N-representability conditions along a potential curve: starting from one C–C π bond and one C–H σ bond of uracil

We compare three geometries.
A. Uracil (C₄H₄N₂O₂, SMILES O=c1cc[nH]c(=O)[nH]1, with its heavy atoms numbered from the left). Bond lengths in Å: C3–C4 1.34; C3–H9 1.08.
B. Uracil, with its C3–H9 bond stretched from 1.08 to 1.45 Å. Bond lengths in Å: C3–C4 1.34.
C. Uracil, with its C3–H9 bond stretched from 1.08 to 2.00 Å. Bond lengths in Å: C3–C4 1.34.

We keep 4 electrons in 4 localized RHF/6-31G orbitals, and freeze the other 54. Filled in the mean field: 1 = π(C3–C4), 2 = σ(C3–H9). Empty: 3 = σ*(C3–H9), 4 = π*(C3–C4).

H = Σ h_pq E_pq + ½ Σ (pq|rs)(E_pq E_rs − δ_qr E_ps), where E_pq = a_p†a_q + b_p†b_q, and a and b annihilate up and down electrons. Our bounds are for this finite model, defined by these rounded integrals, with h_pq = h_qp, (pq|rs) = (qp|rs) = (rs|pq) and all others zero. All energies are in millihartree. H leaves out the nuclear repulsion and the frozen electrons' energy, which change with the geometry, so only the gaps can be compared between geometries. Each integral is given at A/B/C.
h11 = −1651/−1591/−1531, h22 = −2166/−1854/−1561, h33 = −1244/−1347/−1337, h44 = −1243/−1189/−1133, h14 = −216/−187/−159, h23 = −153/−184/−214
(11|11) = 440/441/443, (11|22) = 390/357/321, (11|33) = 383/357/331, (11|44) = 437/438/439, (22|22) = 692/578/478, (22|33) = 648/567/485, (22|44) = 363/333/300, (33|33) = 657/599/527, (33|44) = 358/335/310, (44|44) = 485/485/485
(12|12) = 22/19/15, (13|13) = 14/13/12, (14|14) = 122/123/124, (23|23) = 159/163/170, (24|24) = 20/17/13, (34|34) = 14/13/12
(11|14) = 25/25/25, (11|23) = 80/92/106, (22|14) = 106/89/73, (22|23) = 8/15/15, (33|14) = 103/92/80, (33|23) = −13/−7/−2, (44|14) = −31/−30/−29, (44|23) = 77/87/99
(12|13) = 15/14/13, (12|24) = 20/17/13, (12|34) = 15/14/12, (13|24) = 14/13/11, (13|34) = 13/13/11, (14|23) = 35/39/42, (24|34) = 15/14/12

We want one set of conditions that bounds the energy E of the lowest singlet well at all three geometries. Which are needed where? The variational 2-RDM (two-electron reduced density matrix) lower bound, or bootstrap, is a semidefinite program. Its unknowns are the one- and two-body moments (expectation values), and it minimizes ⟨H⟩ under conditions that the true state meets. The moments that it finds, the minimizer, need not be those of any state. They can be taken real, and averaged over spin rotations and the changes of orbitals' signs that leave H unchanged. We start with the sum rules ⟨N⟩ = 4, ⟨E_pq N⟩ = 4⟨E_pq⟩ and ⟨S²⟩ = 0, and with ⟨O†O⟩ ≥ 0 for every O that removes two electrons (the P condition), adds two (Q) or moves one (G). At each step we try further conditions, going on to larger ones, up to a limit, if none gains much. We shortlist them by their results, and from that list keep the cheapest that lowers the largest gap at least half as much as the best.

For orbital 1, say, α1 = a1†a1, β1 = b1†b1, α1′ = 1 − α1, n1 = E11, m1 = 2 − n1, S1 is its spin, and z1, s1 and d1 project on zero, single and double occupation. Numbers are computed in floating point unless they are called proved. Proved bounds are rounded outwards. Unproved energies and gains can be off by 1 in their last digit, as we round them so that they add up. Working uses the printed numbers, an expectation value given without working uses the unrounded moments, and a 0 may be a small number rounded.

The upper bounds come from trial states. Their main configurations are given as the number of electrons in each orbital, with their weights rounded down.
At A, the lowest singlet eigenvector is at −5021.796, with 2200 96.5%, 0202 2.4%, 2020 0.73%, 1111 0.16%, 1201 0.07%, 0022 0.02%.
At B, the lowest singlet eigenvector is at −4528.843, with 2200 94.9%, 0202 2.3%, 2020 2.1%, 1111 0.34%, 0022 0.06%, 1201 0.04%.
At C, the lowest singlet eigenvector is at −4081.683, with 2200 89.6%, 2020 7.1%, 0202 2.2%, 1111 0.58%, 0022 0.21%, 1201 0.04%.

Step 1. P, Q and G leave gaps of 1.344, 1.767 and 2.222.

We look at A. We show a few of the moments, rounded, in units of 10⁻⁴. We mostly pick ones that differ a lot from the trial state's, or that a test below depends on.
moment | meaning | trial state | minimizer
m1m2 | holes in π(C3–C4) times holes in σ(C3–H9) | 25 | 57
m1n3 | holes in π(C3–C4) times electrons in σ*(C3–H9) | 26 | 57
m2n3 | holes in σ(C3–H9) times electrons in σ*(C3–H9) | 318 | 349
n3n4 | electrons in σ*(C3–H9) times electrons in π*(C3–C4) | 25 | 57
S1·S2 | spin correlation of π(C3–C4) and σ(C3–H9) | −11 | −4
E32² | a pair from σ(C3–H9) to σ*(C3–H9) | −1730 | −1813
E41² | a pair from π(C3–C4) to π*(C3–C4) | −3081 | −3139
Against the trial state, the minimizer changes the terms of H that move no electrons by +1.35. Among the others, it saves most on moving a pair from σ(C3–H9) to σ*(C3–H9) (−1.31), then a pair from π(C3–C4) to π*(C3–C4) (−0.70).

To find the numbered tests, we scan thousands of simple inequalities at the minimizer, and pick a few that it breaks, favouring short ones with a large estimated gain. For contrast, we sometimes add one that it meets.

Erdahl's T1 condition is ⟨O†O + OO†⟩ ≥ 0 for any sum O of products of three annihilators. The three-body terms cancel.
(1) This tests the amplitude for moving two electrons from π(C3–C4) and σ*(C3–H9) to σ(C3–H9) and π*(C3–C4) with the T1 operators u = b1a2a3, v = a1b1a4 and w = a2b2a4, writing (u,v) for ⟨u†v + vu†⟩.
(u,u) = ⟨β1α2α3 + β1′α2′α3′⟩ = ⟨½ n3 + ¼ m1m2 − ¼ m1n3 − ¼ m2n3 − ⅓ S1·S2 − ⅓ S1·S3 + ⅓ S2·S3⟩ = 0
(v,v) = ⟨α1β1α4 + α1′β1′α4′⟩ = ⟨½ n4 + z1 − ½ m1n4⟩ = 0
(w,w) = ⟨α2β2α4 + α2′β2′α4′⟩ = ⟨½ n4 + z2 − ½ m2n4⟩ = 320
(u,v) = ⟨−a1†a4†a3a2⟩ = ⟨−⅙ E12E43 + ⅙ E42E13⟩ = 0
(u,w) = ⟨−a4†b2†b1a3⟩ = ⟨−⅓ E21E43 − ⅙ E41E23⟩ = 45
(v,w) = ⟨a2†b2†b1a1⟩ = ⟨½ E21²⟩ = 40
For O = 5u + 3v − w, (O,O) = 25(0) + 9(0) + 320 + 30(0) − 10(45) − 6(40) = −370, which is impossible. The trial state gives 23.3.

We look at B.
moment | meaning | trial state | minimizer
m1m2 | holes in π(C3–C4) times holes in σ(C3–H9) | 60 | 144
m1n3 | holes in π(C3–C4) times electrons in σ*(C3–H9) | 63 | 144
m2n3 | holes in σ(C3–H9) times electrons in σ*(C3–H9) | 921 | 980
n3n4 | electrons in σ*(C3–H9) times electrons in π*(C3–C4) | 60 | 144
E32² | a pair from σ(C3–H9) to σ*(C3–H9) | −2939 | −3028
Against the trial state, the minimizer changes the terms of H that move no electrons by +2.05. Among the others, it saves most on moving a pair from σ(C3–H9) to σ*(C3–H9) (−1.45), then a pair from π(C3–C4) to π*(C3–C4) (−1.27), then two electrons from π(C3–C4) and σ(C3–H9) to σ*(C3–H9) and π*(C3–C4) (−0.81).
With K = n3 + n4 electrons excited, ⟨K(K − 1)⟩/⟨K⟩ would be 1 for double excitations alone. It is 1.05 in the trial state and 1.25 in the minimizer, whose excitations come in larger bunches.

(2) This tests the amplitude for moving two electrons from π(C3–C4) and σ*(C3–H9) to σ(C3–H9) and π*(C3–C4) with the T1 operators u = b1a2a3, v = a1b1a4 and w = a2b2a4.
(u,u) = ⟨β1α2α3 + β1′α2′α3′⟩ = ⟨½ n3 + ¼ m1m2 − ¼ m1n3 − ¼ m2n3 − ⅓ S1·S2 − ⅓ S1·S3 + ⅓ S2·S3⟩ = 0
(v,v) = ⟨α1β1α4 + α1′β1′α4′⟩ = ⟨½ n4 + z1 − ½ m1n4⟩ = 0
(w,w) = ⟨α2β2α4 + α2′β2′α4′⟩ = ⟨½ n4 + z2 − ½ m2n4⟩ = 447
(u,v) = ⟨−a1†a4†a3a2⟩ = ⟨−⅙ E12E43 + ⅙ E42E13⟩ = 0
(u,w) = ⟨−a4†b2†b1a3⟩ = ⟨−⅓ E21E43 − ⅙ E41E23⟩ = 88
(v,w) = ⟨a2†b2†b1a1⟩ = ⟨½ E21²⟩ = 39
For O = 9u + 3v − 2w, (O,O) = 81(0) + 9(0) + 4(447) + 54(0) − 36(88) − 12(39) = −1848, which is impossible. The trial state gives 55.

(3) Let T = S1 + S3 + S4, the spin of π(C3–C4), σ*(C3–H9) and π*(C3–C4), and X = s1 − s3 − s4. If just 1 is singly occupied, X = 1 and a spin is left over, so T² ≥ ¾. Otherwise X ≤ 0. So T² ≥ ¾X.
⟨T² − ¾X⟩ = ⟨(3/2) s3 + (3/2) s4 + 2 S1·S3 + 2 S1·S4 + 2 S3·S4⟩ = (3/2)(10) + (3/2)(15) + 2(7) + 2(−11) + 2(−7) = 15.5, so it holds. The trial state gives 52.

We look at C.
moment | meaning | trial state | minimizer
m1m2 | holes in π(C3–C4) times holes in σ(C3–H9) | 148 | 342
m2n4 | holes in σ(C3–H9) times electrons in π*(C3–C4) | 150 | 342
S1·S2 | spin correlation of π(C3–C4) and σ(C3–H9) | −44 | −6
S3·S4 | spin correlation of σ*(C3–H9) and π*(C3–C4) | −44 | −6
E41² | a pair from π(C3–C4) to π*(C3–C4) | −3100 | −3273
Against the trial state, the minimizer changes the terms of H that move no electrons by +3.03. Among the others, it saves most on moving a pair from π(C3–C4) to π*(C3–C4) (−2.15), then two electrons from π(C3–C4) and σ(C3–H9) to σ*(C3–H9) and π*(C3–C4) (−1.73), then a pair from σ(C3–H9) to σ*(C3–H9) (−1.57).
⟨K(K − 1)⟩/⟨K⟩ is 1.30, against 1.08 in the trial state.

(4) This tests the amplitude for moving two electrons from π(C3–C4) and σ*(C3–H9) to σ(C3–H9) and π*(C3–C4) with the T1 operators u = a1b2a4, v = b1a2a4 and w = a1b1a3.
(u,u) = ⟨α1β2α4 + α1′β2′α4′⟩ = ⟨½ n4 + ¼ m1m2 − ¼ m1n4 − ¼ m2n4 − ⅓ S1·S2 + ⅓ S1·S4 − ⅓ S2·S4⟩ = 0
(v,v) = ⟨β1α2α4 + β1′α2′α4′⟩ = ⟨½ n4 + ¼ m1m2 − ¼ m1n4 − ¼ m2n4 − ⅓ S1·S2 − ⅓ S1·S4 + ⅓ S2·S4⟩ = 12
(w,w) = ⟨α1β1α3 + α1′β1′α3′⟩ = ⟨½ n3 + z1 − ½ m1n3⟩ = 909
(u,v) = ⟨−a1†b2†b1a2⟩ = ⟨⅔ S1·S2⟩ = −4
(u,w) = ⟨a4†b2†b1a3⟩ = ⟨⅓ E21E43 + ⅙ E41E23⟩ = −185
(v,w) = ⟨−a2†a4†a3a1⟩ = ⟨−⅙ E21E43 + ⅙ E41E23⟩ = 208
For O = 3u − 3v + w, (O,O) = 9(0) + 9(12) + 909 − 18(−4) + 6(−185) − 6(208) = −1269, which is impossible. The trial state gives 97.

T2 is like T1, but for products of a creator followed by two annihilators.
(5) This tests the amplitude for moving two electrons from π(C3–C4) and σ*(C3–H9) to σ(C3–H9) and π*(C3–C4) with the T2 operators u = a1†a2a3 and v = b4†a3b3.
(u,u) = ⟨α1′α2α3 + α1α2′α3′⟩ = ⟨½ m2 − ¼ m1m2 + ¼ m1n3 − ¼ m2n3 − ⅓ S1·S2 − ⅓ S1·S3 + ⅓ S2·S3⟩ = ½(1572) − ¼(342) + ¼(342) − ¼(3136) − ⅓(−6) − ⅓(6) + ⅓(−6) = 0
(v,v) = ⟨α3β3β4′ + α3′β3′β4⟩ = ⟨½ n4 + d3 − ½ n3n4⟩ = ½(603) + 782 − ½(342) = 912.5
(u,v) = ⟨−a2†b4†b3a1⟩ = ⟨−⅓ E21E43 − ⅙ E41E23⟩ = −⅓(−786) − ⅙(460) ≈ 185
For O = 6u − v, (O,O) = 36(0) + 912.5 − 12(185) = −1307.5, which is impossible. The trial state gives 118.

Braces limit O to some orbitals. Three sets in braces give the orbitals for each of O's three factors. Doublet or quartet limits O to that spin.
A condition's cost is its number of Lagrange multipliers: one for an equation or inequality, and r(r + 1)/2 for each spin block with r rows, which makes 424 for P, Q and G. Its gain is the rise in the bound when we add it and solve again.
To search for good orbitals for a type of condition, we estimate the gains of many choices at one geometry, solve with up to three of the most promising, and list the best at that geometry. Other candidates may just take the orbitals of a numbered test. In all we solve with 17 conditions, and list 11.
condition | cost | gain at A | gain at B | gain at C | largest gap
(1) alone | 1 | 0.934 | 0.774 | 0.434 | 1.788
(3) alone | 1 | 0.000 | 0.000 | 0.000 | 2.222
T1 on {1,2} | 3 | 0.000 | 0.000 | 0.000 | 2.222
(1) with any coefficients | 6 | 1.095 | 1.363 | 1.149 | 1.073
(2) with any coefficients | 6 | 1.095 | 1.363 | 1.149 | 1.073
doublet T1 on {2}{4}{2,3} | 6 | 0.054 | 0.064 | 0.016 | 2.206
quartet T1 | 10 | 0.000 | 0.000 | 0.000 | 2.222
doublet T2 on {2,3}†{4}{1,4} | 21 | 0.695 | 1.054 | 1.051 | 1.171
T2 on {1,4}†{3}{2,3} | 24 | 0.670 | 1.050 | 1.122 | 1.100
(4) for every choice of orbitals | 24 | 0.771 | 0.987 | 1.129 | 1.093
(5) for every choice of orbitals | 24 | 0.425 | 0.781 | 0.756 | 1.466
We keep (1) with any coefficients, and the gaps become 0.249, 0.404 and 1.073.

Step 2. The largest gap is at C.
moment | meaning | trial state | minimizer
z2 | σ(C3–H9) empty | 743 | 767
m1n3 | holes in π(C3–C4) times electrons in σ*(C3–H9) | 151 | 343
S1·S3 | spin correlation of π(C3–C4) and σ*(C3–H9) | 4 | −27
S2·S4 | spin correlation of σ(C3–H9) and π*(C3–C4) | 4 | 20
E41E32 | electrons from π(C3–C4) to π*(C3–C4) and from σ(C3–H9) to σ*(C3–H9) | −868 | −1146

(6) The spin of π*(C3–C4) can couple to σ(C3–H9) only while that holds one electron, and S2·S4 is −¾ in a singlet and ¼ in a triplet. So S2·S4 ≤ ¼ s2.
⟨¼ s2 − S2·S4⟩ = ¼(22) − 20 = −14.5, which is impossible. The trial state gives 11.1. Mixing in 14.5/25.6 ≈ 57% of the trial state would repair it, so alone it can close at most that much of the gap.

(7) This tests the amplitude for moving two electrons from π(C3–C4) and σ*(C3–H9) to σ(C3–H9) and π*(C3–C4) with the T2 operators u = b2†a2b4, v = a1†a2a3 and w = b2†a1b3.
(u,u) = ⟨α2β2′β4 + α2′β2β4′⟩ = ⟨½ m2 − z2 − ⅔ S2·S4⟩ = −2, which is already impossible
(v,v) = ⟨α1′α2α3 + α1α2′α3′⟩ = ⟨½ m2 − ¼ m1m2 + ¼ m1n3 − ¼ m2n3 − ⅓ S1·S2 − ⅓ S1·S3 + ⅓ S2·S3⟩ = 34
(w,w) = ⟨α1β2′β3 + α1′β2β3′⟩ = ⟨½ m1 − ¼ m1m2 − ¼ m1n3 + ¼ m2n3 + ⅓ S1·S2 − ⅓ S1·S3 − ⅓ S2·S3⟩ = 929
(u,v) = ⟨a1†b4†b2a3⟩ = ⟨⅙ E12E43 + ⅓ E42E13⟩ = −12
(u,w) = ⟨a2†b4†b3a1⟩ = ⟨⅓ E21E43 + ⅙ E41E23⟩ = −172
(v,w) = 0
For O = 7u + v + w, (O,O) = 49(−2) + 34 + 929 + 14(−12) + 14(−172) + 2(0) = −1711, which is impossible. The trial state gives 176.

We can ask that a few orbitals have a positive reduced density matrix, with only the electron numbers and spins that the other orbitals can complete. Its higher moments are new unknowns, shared with any other condition on those orbitals.
We solve with 23 conditions, and list 11.
condition | cost | gain at A | gain at B | gain at C | largest gap
(7) alone | 1 | 0.000 | 0.021 | 0.129 | 0.944
(6) alone | 1 | 0.000 | 0.005 | 0.039 | 1.034
quartet T1 on {1,2,3} | 1 | 0.000 | 0.000 | 0.000 | 1.073
doublet T2 on {2}†{2}{4} | 3 | 0.000 | 0.001 | 0.031 | 1.042
T1 on {2,3} | 3 | 0.000 | 0.001 | 0.080 | 0.993
quartet T1 | 10 | 0.000 | 0.000 | 0.000 | 1.073
density matrix of {2,4} | 15 | 0.000 | 0.005 | 0.039 | 1.034
T2 on {2,3}†{4}{1,4} | 24 | 0.001 | 0.016 | 0.179 | 0.894
quartet T2 on {1,2,3,4}†{4}{1,2} | 36 | 0.059 | 0.100 | 0.321 | 0.752
doublet T2 on {1,2}†{2}{3,4} | 36 | 0.000 | 0.023 | 0.135 | 0.938
T1 on {2,3,4} | 37 | 0.016 | 0.039 | 0.168 | 0.905
We keep T2 on {2,3}†{4}{1,4}, and the gaps become 0.248, 0.388 and 0.894.

Step 3. The largest gap is at C.
moment | meaning | trial state | minimizer
z2 | σ(C3–H9) empty | 743 | 754
S1·S4 | spin correlation of π(C3–C4) and π*(C3–C4) | −9 | −18
S2·S4 | spin correlation of σ(C3–H9) and π*(C3–C4) | 4 | 15
E12E43 | electrons from σ(C3–H9) to π(C3–C4) and from σ*(C3–H9) to π*(C3–C4) | −24 | −62
E41E32 | electrons from π(C3–C4) to π*(C3–C4) and from σ(C3–H9) to σ*(C3–H9) | −868 | −1130

(8) W = 5 S1·S2 − 3 S2·S4 vanishes unless σ(C3–H9) has an unpaired electron. If only orbital 1 has one too, W ≥ −15/4, and if only 4 has, W ≥ −¾. If both have, W is ½ in the quartet and −4 or 3 in the doublets. So W ≥ −4 s2.
⟨4 s2 + 5 S1·S2 − 3 S2·S4⟩ = 4(59) + 5(−48) − 3(15) = −49, which is impossible. The trial state gives 9.5. So alone it can close at most 49/58.5 ≈ 84% of the gap.

(9) This tests the amplitude for moving two electrons from σ(C3–H9) and σ*(C3–H9) to π(C3–C4) and π*(C3–C4) with the T2 operators u = b2†a1a2 and v = b4†a2a3.
(u,u) = ⟨α1α2β2′ + α1′α2′β2⟩ = ⟨½ m2 − z2 + ⅔ S1·S2⟩ = ½(1567) − 754 + ⅔(−48) = −2.5, which is already impossible
(v,v) = ⟨α2α3β4′ + α2′α3′β4⟩ = ⟨½ n3 − ¼ m2n3 + ¼ m2n4 − ¼ n3n4 + ⅓ S2·S3 + ⅓ S2·S4 + ⅓ S3·S4⟩ = ½(1585) − ¼(3072) + ¼(152) − ¼(149) + ⅓(−11) + ⅓(15) + ⅓(−49) = 10.25
(u,v) = ⟨a1†b4†b2a3⟩ = ⟨⅙ E12E43 + ⅓ E42E13⟩ = ⅙(−62) + ⅓(1) = −10
For O = 3u + v, (O,O) = 9(−2.5) + 10.25 + 6(−10) ≈ −72, which is impossible. The trial state gives 5.3.

T2′ extends T2 by letting each of its two squares add its own single annihilators, on any of the same orbitals, to O.
We solve with 28 conditions, and list 10. From a long list like this one we also drop some at random, but never the best of all at that geometry.
condition | cost | gain at A | gain at B | gain at C | largest gap
(9) alone | 1 | 0.002 | 0.043 | 0.080 | 0.814
(8) alone | 1 | 0.000 | 0.010 | 0.050 | 0.844
(8) for every choice of orbitals | 24 | 0.002 | 0.010 | 0.050 | 0.844
T1 on {2,3,4} | 37 | 0.015 | 0.040 | 0.109 | 0.785
density matrix of {2,3,4} | 78 | 0.050 | 0.075 | 0.221 | 0.673
T2′ on {1,2} | 81 | 0.000 | 0.000 | 0.019 | 0.875
T2′ on {2,4}†{2}{1,3} | 146 | 0.015 | 0.046 | 0.088 | 0.806
T2 on {1,4}†{1,2}{3,4} | 172 | 0.067 | 0.120 | 0.203 | 0.691
all of T1 | 220 | 0.215 | 0.277 | 0.698 | 0.196
T2 on {1,2,4}†{2,3}{1,2,3} | 345 | 0.176 | 0.197 | 0.498 | 0.396
We keep all of T1, and the gaps become 0.033, 0.111 and 0.196.

The non-parallelity error, the largest gap less the smallest, has gone from 0.878 to 0.163. For comparison, P, Q and G would leave 0.004, 0.032 and 0.055 with all of T2′ at a cost of 2928.

For the conditions that we kept, the Lagrange multipliers write H as a constant plus terms with nonnegative expectation values (a sum-of-squares certificate, too long to print). Rounding them and the trial states, checking in exact arithmetic and rounding the result outwards proves −5021.830 ≤ E(A) ≤ −5021.796, −4528.954 ≤ E(B) ≤ −4528.843 and −4081.880 ≤ E(C) ≤ −4081.683.
Evaluating the certificate in the trial state shows where the remaining gap at C is, rounded so as to add up: 0.016 in P, 0.080 in Q, 0.084 in G and 0.016 in all of T1. The other conditions have under 0.001 each.